Density-matrix conditions for a seven-site cluster with nine bonds in the attractive Hubbard model

The seven sites have one orbital each, and the nine bonds are 1–2–3–4–5, 6–7, 1–7, 2–4, 2–5 and 2–6. The Hamiltonian is H = −t Σ hᵢⱼ + U Σ nᵢ↑nᵢ↓, where hᵢⱼ = Σσ (c†ᵢσ cⱼσ + h.c.) hops along a bond. Here t = −1 and U = −6, so energies are in units of |t|.

We bound E₀, the lowest energy of this finite lattice model with six electrons and any spin, by minimizing ⟨H⟩ under conditions that every two-electron density matrix obeys. The dual solutions are verified in interval arithmetic.

Bounds are rounded outwards (lower ones down, upper ones up). Gaps, gains and their percentages come from the printed numbers.

The one-electron levels are −2.292, −1.414, −0.603, 0 (twice), 1.414 and 2.895, so six free electrons close a shell below a gap of 0.603. The best determinant found gives E₀ ≤ −20.715 and a Lanczos vector of spin 0 over 1225 determinants gives E₀ ≤ −21.377, a correlation energy of 0.662.

Averaged over spin rotations and the four permutations of the sites that preserve H, the one- and two-electron density matrices have 287 distinct entries, which fix ⟨H⟩ and are tied by ⟨Σnᵢ⟩ = 6 and ⟨c†c(Σnᵢ − 6)⟩ = 0. Condition D asks for ⟨A†A⟩ ≥ 0 for every combination A of products cc, which gives blocks of 28 singlet and 21 triplet pairs. Alone, it lets all 15 electron pairs take the ground state of two electrons with the one-body terms divided by 5. That energy is at least −6.0832 for a singlet and −0.7414 for a triplet, so E₀ ≥ 15×(−6.0832) = −91.2480. This puts 4.09 electrons in one orbital.

Q does the same for c†c†, and G for c†c less a constant, with 49 charge and 49 spin operators. T1 and T2 ask for ⟨A†A + AA†⟩ ≥ 0 with A made of ccc or of c†cc, in which three-electron terms cancel; T2 has 343 spin-½ and 147 spin-3/2 operators. Symmetry splits the blocks further.

conditions | largest block | seconds | E₀ ≥ | gap/correlation energy
DQ | 17 | 0.09 | −90.910 | 10503%
DG | 27 | 0.1 | −21.655 | 42%
DQG | 27 | 0.1 | −21.631 | 38%
DQG + T1 | 50 | 0.3 | −21.547 | 26%
DQG + T2 terms within a bond | 35 | 0.2 | −21.598 | 33%
DQG + T2 terms on any two sites | 71 | 0.3 | −21.465 | 13%
DQG + T1 + T2 | 155 | 2.2 | −21.403 | 3.9%

The optima found violate the missing conditions by these lowest eigenvalues, for A with a unit vector of coefficients over distinct products of spin orbitals.

optimum | Q (singlet, triplet) | G (charge, spin) | T1 (spin ½, 3/2) | T2 (spin ½, 3/2)
D | −1.4, −1.4 | −3.0, −8.2 | −1.6, −1.5 | −8.2, −8.2
DQ | imposed | −2.0, −2.1 | −0.48, −0.47 | −2.1, −2.1
DG | −0.048, ≥ 0 | imposed | −0.090, −0.031 | −0.11, −0.076
DQG | imposed | imposed | −0.060, −0.030 | −0.084, −0.057
DQG + T1 | imposed | imposed | imposed | −0.038, −0.023

A most violated T2 operator at the DQG optimum has 5%, 66% and 29% of its weight on one, two and three sites. Of the 0.228 that T1 and T2 gain together, T1 alone brings 37% and T2 within bonds 14%. Taking one block out of DQG lowers its unrounded bound by 68.981 for G's spin block, 0.071 for D's singlets, 0.029 for G's charge block and 0.024 for Q's singlets, and by under 0.001 for D's triplets or Q's triplets. Some of the uncertified optimal moments compare with the symmetry-averaged trial state's as follows.

moment | DQ | DQG | all five | trial state
⟨n₁⟩ | 0.858 | 0.425 | 0.384 | 0.364
⟨n₂⟩ | 0.846 | 1.324 | 1.426 | 1.457
⟨n₃⟩ | 0.855 | 0.596 | 0.521 | 0.495
⟨n₄⟩ | 0.857 | 1.358 | 1.395 | 1.419
⟨n₇⟩ | 0.870 | 1.276 | 1.368 | 1.407
⟨n₁↑n₁↓⟩ | 2.135 | 0.166 | 0.145 | 0.136
⟨n₂↑n₂↓⟩ | 2.087 | 0.579 | 0.619 | 0.634
⟨n₃↑n₃↓⟩ | 2.127 | 0.247 | 0.206 | 0.192
⟨n₄↑n₄↓⟩ | 2.125 | 0.611 | 0.623 | 0.634
⟨n₇↑n₇↓⟩ | 2.163 | 0.587 | 0.629 | 0.649
⟨h₁₂⟩ | −0.161 | −0.585 | −0.534 | −0.516
⟨h₁₇⟩ | −0.176 | −0.726 | −0.743 | −0.750
⟨h₂₃⟩ | −0.164 | −0.634 | −0.645 | −0.650
⟨h₂₄⟩ | −0.190 | −0.631 | −0.622 | −0.614
⟨h₃₄⟩ | −0.162 | −0.746 | −0.748 | −0.750
⟨S₁·S₂⟩ | −0.007 | −0.020 | −0.022 | −0.022
⟨S₁·S₇⟩ | −0.009 | −0.034 | −0.038 | −0.038
⟨S₂·S₃⟩ | −0.008 | −0.028 | −0.032 | −0.032
⟨S₂·S₄⟩ | −0.011 | −0.025 | −0.029 | −0.030
natural occupation 2 | 0.966 | 1.666 | 1.676 | 1.693
natural occupation 3 | 0.934 | 1.492 | 1.582 | 1.618
natural occupation 4 | 0.867 | 0.390 | 0.323 | 0.295
natural occupation 5 | 0.866 | 0.269 | 0.248 | 0.229

As U varies, the first three rungs give these lower bounds.

U | best determinant | trial spin | E₀ ≤ | DQ | DG | DQG | last gap/correlation energy
−4 | −15.870 | 0 | −16.452 | −61.165 | −16.644 | −16.617 | 28%
1 | −7.129 | 0 | −7.226 | −7.428 | −7.258 | −7.241 | 15%
2 | −5.863 | 0 | −6.180 | −6.823 | −6.423 | −6.359 | 56%
4 | −4.491 | 0 | −5.139 | −6.357 | −5.644 | −5.553 | 64%
8 | −3.566 | 0 | −4.128 | −5.990 | −5.062 | −4.927 | 142%
16 | −3.074 | 1 | −3.445 | −5.751 | −4.738 | −4.557 | 300%